Zero-point energy of ²⁷Al¹²¹Sb from local energies

The ³Π state of ²⁷Al¹²¹Sb, not rotating and with electron spin ignored, is modelled in cm⁻¹ on the whole line by

H = −1.498 d²/dx² + V, V = 16580y² + 600y³ + 600y⁴, y = 1 − e⁻ˣ < 1.

Here x = 1.4(r − 2.541) for a bond length r in Å, and the reduced mass 22.059 u gives the kinetic coefficient K = 1.498. V was fitted to CCSD(T)/def2-TZVPP energies from 2.28 to 2.92 Å (rms error 2 cm⁻¹ about its unrounded minimum) and made to keep a single well outside that range; the rounded numbers define H.

Enclose the lowest eigenvalue E₀, and test the spectroscopic formulas for ²⁷Al¹²¹Sb against it. All claims are about this model, not about experiment.

Bounds, including any figure marked "at least", are rounded outwards (lower ones down, upper ones up). Slacks and percentages come from the printed numbers.

Expanding, V = 16580(x² − 0.9638x³ + 0.5652x⁴ + …). Perturbation theory then gives levels Y₀₀ + ωₑ(v + ½) − ωₑxₑ(v + ½)², with ωₑ = 2√(1.498·16580) = 315.194162, ωₑxₑ = 1.339049 and Dunham's constant Y₀₀ = 0.013123.

A Morse curve D(y − η)² has levels (2v + 1)√(KD)(1 − η) − K(v + ½)². With D = 16438.5 and η = −0.00013, V minus that curve is about −0.0002778 − 4.274y + 141.5y² + 600y³ + 600y⁴, which is at least −0.031 (lowest at y = 0.014). So

E₀ ≥ √(1.498·16438.5)·1.00013 − 1.498/4 − 0.031 ≥ 156.53.

For A = d/dx + W(y), H = K A†A + U with U = V − KW² + K(1 − y)dW/dy, so E₀ ≥ min U. A linear W repeats the Morse comparison. A term wy² in W would cancel the 600y³ at w ≈ 1.90, and keeps U bounded below for |w| < √(600/1.498) = 20.0. Take

W = −0.48192 + 105.213y + 1.9y²,
U ≈ 157.2612 − 0.006744y − 5.473y² + 1.086y³ + 594.6y⁴.

U has minima 157.2487 at y = −0.068 and 157.2485 at y = 0.067, so E₀ ≥ 157.248. That removes 96% of the Morse bound's slack. It is still 0.027 under the best upper bound below, 157.2753216. In an uncertified grid solution the discarded K⟨A†A⟩ accounts for 1.3×10⁻⁵ cm⁻¹, and the rest is the mean of U above the bound.

From above, take φ = exp(−104.73x − 105.2e⁻ˣ). Integrating by parts, 210.4⟨yⁿ⁺¹⟩ = (0.94 − n)⟨yⁿ⟩ + n⟨yⁿ⁻¹⟩, so ⟨y⟩ = 0.004468, ⟨y²⟩ = 0.0047515777, ⟨y³⟩ = 1.8530×10⁻⁵ and ⟨y⁴⟩ = 6.7569×10⁻⁵. The kinetic energy is 1.498·104.73/2, and

E₀ ≤ ⟨H⟩ ≈ 78.442770 + 78.781158 + 0.011118 + 0.040542, at most 157.27559.

The local energy Hφ/φ ≈ 157.259 − 9.455y + 1.574y² + 600y³ + 600y⁴ has variance σ² = 0.22794. Also V ≥ 16450(y + 0.0004)² − 1, which puts E₁ above 466.7. Temple's inequality, E₀ ≥ ⟨H⟩ − σ²/(E₁ − ⟨H⟩), then lowers ⟨H⟩ by 0.22794/(466.7 − 157.27559) ≈ 0.000737, to E₀ ≥ 157.27485.

Now multiply φ by a polynomial F(y). Any positive ψ gives Barta's bound E₀ ≥ min Hψ/ψ, which is the factorization with W = −ψ′/ψ; a linear program chooses F for it. Temple's bound uses the F of lowest energy (Ritz's). Each slack is the distance below 157.2753216, relative to the anharmonic shift |E₀ − ωₑ/2| = 0.322.

degree ≤ | Barta | slack | Temple | slack | Ritz (upper) | time
0 | 101.90 | 17200% | 157.27485 | 0.15% | 157.27559 | 200 ms
2 | 156.74 | 166% | 157.27483 | 0.15% | 157.27557 | 400 ms
4 | 157.221 | 17% | 157.2753205 | 0.00034% | 157.2753218 | 500 ms
6 | 157.2732 | 0.66% | 157.2753215 | 3.1×10⁻⁵% | 157.2753216 | 700 ms
8 | 157.275282 | 0.012% | 157.2753215 | 3.1×10⁻⁵% | 157.2753216 | 2.3 s

Barta's certificate for degree ≤ 6 is F = 1 + 0.012101y − 0.00454y² − 0.6327y³ − 0.96y⁴ − 0.618y⁵ + 1.21y⁶. Its local energy dips to 157.27334 at y = −0.137, 157.27327 at y = −0.013 and 157.27326 at y = 0.103, while φ has an rms width of 0.069 in y. Sturm's theorem shows that neither F nor (H − 157.2732)(Fφ)/φ has a root with y ≤ 1.

Barta's bound passes Temple's for φ alone at degree 8. For ²⁷Al¹²¹Sb the best enclosure is 157.2753215 ≤ E₀ ≤ 157.2753216 cm⁻¹. Hence ωₑ/2 = 157.597 is too high by at least 0.32, ωₑ/2 − ωₑxₑ/4 = 157.2623 is too low by at least 0.013 and ωₑ/2 − ωₑxₑ/4 + Y₀₀ = 157.275442 is too high by at least 0.00012.

Gaps and ratios use the printed bounds unless stated. Intermediate decimals and uncertified values are each rounded from full precision. The final lower bound is the table's at degree 6, and the worked certificates are lower rungs.